The best order of 7 unequal ions in a quartic well

7 classical particles move on the x axis: 3 of kind A (charge q = 1, trap energy 0.25x⁴), 3 of kind B (charge q = 3, trap energy 0.75x⁴) and 1 of kind C (charge q = 9, trap energy 2.25x⁴). A pair at distance r adds qq′/r. Find the order in the ground state, and enclose its energy E₀.

Bounds, including the cost of other orders, are rounded outwards (lower ones down, upper ones up), and the closest rival's energy down and its slack up. Percentages come from the printed bounds.

In a fixed order each pair energy is convex in x′ − x, so it lies above its tangent at trial positions, a constant force qq′/r². The particles then decouple. With G the net force on one from the others, minimizing qx⁴/4 − Gx gives E ≥ E_trial − Σ [qx⁴/4 − Gx + ¾(G⁴/q)^(1/3)] for that whole order. Take ABBBACA at −2.316, −1.74, −1.015, −0.243, 0.365, 1.305, 2.249. For each later particle, a row gives the distance, the pair energy and the force on that particle.
A₁ | 0.576, 5.2083, 9.042 | 1.301, 2.3059, 1.772 | 2.073, 1.4472, 0.698 | 2.681, 0.373, 0.139 | 3.621, 2.4855, 0.686 | 4.565, 0.2191, 0.048
B₂ | 0.725, 12.4138, 17.122 | 1.497, 6.012, 4.016 | 2.105, 1.4252, 0.677 | 3.045, 8.867, 2.912 | 3.989, 0.7521, 0.189
B₃ | 0.772, 11.658, 15.101 | 1.38, 2.1739, 1.575 | 2.32, 11.6379, 5.016 | 3.264, 0.9191, 0.282
B₄ | 0.608, 4.9342, 8.115 | 1.548, 17.4419, 11.267 | 2.492, 1.2039, 0.483
A₅ | 0.94, 9.5745, 10.186 | 1.884, 0.5308, 0.282
C₆ | 0.944, 9.5339, 10.099
particle | G | qx³ | slack
A₁ | −12.385 | −12.423 | 4.4×10⁻⁵
B₂ | −15.874 | −15.804 | 9.0×10⁻⁵
B₃ | −3.08 | −3.137 | 0.00018
B₄ | −0.05 | −0.043 | 4.4×10⁻⁵
A₅ | 0.038 | 0.049 | 0.00015
C₆ | 19.968 | 20.002 | 1.3×10⁻⁵
A₇ | 11.383 | 11.375 | 1.9×10⁻⁶
The rows' pair energies sum to 12.039 + 29.4701 + 26.3889 + 23.58 + 10.1053 + 9.5339, and the trap adds 27.7921. The minimum for ABBBACA is therefore in [138.9087, 138.9093].

trial for ABBBACA | lower | upper | gap/E₀
equal spacing 0.8 from −2.6, matched to the equilibrium | 118 | 142 | 17%
equilibrium rounded to 0.1 | 136.6 | 139.1 | 1.8%
equilibrium rounded to 0.01 | 138.815 | 138.913 | 0.071%
equilibrium rounded to 0.001 | 138.90871 | 138.90921 | 0.00036%

The closest rival, ACAABBB, taken at −2.253, −1.312, −0.405, −0.012, 0.55, 1.293, 2.023, has the unbalanced forces −0.004, 0.03, −0.014, 0.015, 0.007, −0.051, 0.024, so it can't go below its energy less its slack, 139.169 − 0.004 = 139.165. Certifying all 70 orders (up to reflection) at their equilibria, in interval arithmetic, took 0.1 s. The table has the lowest 14 and the highest two.
rank | order | spacings | E, at least
1 | ABBBACA | 0.58, 0.73, 0.77, 0.61, 0.94, 0.94 | 138.90916
2 | ACAABBB | 0.94, 0.91, 0.39, 0.56, 0.74, 0.73 | 139.169
3 | ABBABCA | 0.57, 0.72, 0.55, 0.57, 1.20, 0.94 | 139.254
4 | ACABABB | 0.94, 0.93, 0.60, 0.55, 0.53, 0.73 | 139.316
5 | ABBBAAC | 0.57, 0.71, 0.75, 0.56, 0.39, 0.89 | 139.438
6 | ACABBAB | 0.94, 0.94, 0.60, 0.76, 0.52, 0.52 | 139.491
7 | ABBABAC | 0.57, 0.71, 0.54, 0.55, 0.59, 0.91 | 139.502
8 | AABBBCA | 0.38, 0.52, 0.74, 0.81, 1.22, 0.95 | 139.535
9 | ABABBCA | 0.57, 0.52, 0.53, 0.80, 1.21, 0.94 | 139.540
10 | AABBBAC | 0.38, 0.51, 0.72, 0.78, 0.60, 0.91 | 139.710
11 | ABABBAC | 0.57, 0.51, 0.52, 0.77, 0.59, 0.91 | 139.742
12 | ACBAABB | 0.94, 1.19, 0.55, 0.36, 0.52, 0.72 | 139.826
13 | AACABBB | 0.40, 0.86, 0.96, 0.61, 0.76, 0.74 | 139.844
14 | ACBABAB | 0.94, 1.19, 0.57, 0.54, 0.51, 0.52 | 139.848
69 | AAABCBB | 0.37, 0.34, 0.52, 1.19, 1.19, 0.76 | 143.70
70 | BAAACBB | 0.51, 0.34, 0.36, 0.89, 1.18, 0.75 | 143.83
The first equilibrium's energy is at most 138.90917. So 138.90916 ≤ E₀ ≤ 138.90917, and the ground state is ABBBACA. Any inequivalent order costs at least 0.25 more, about 0.18% of E₀.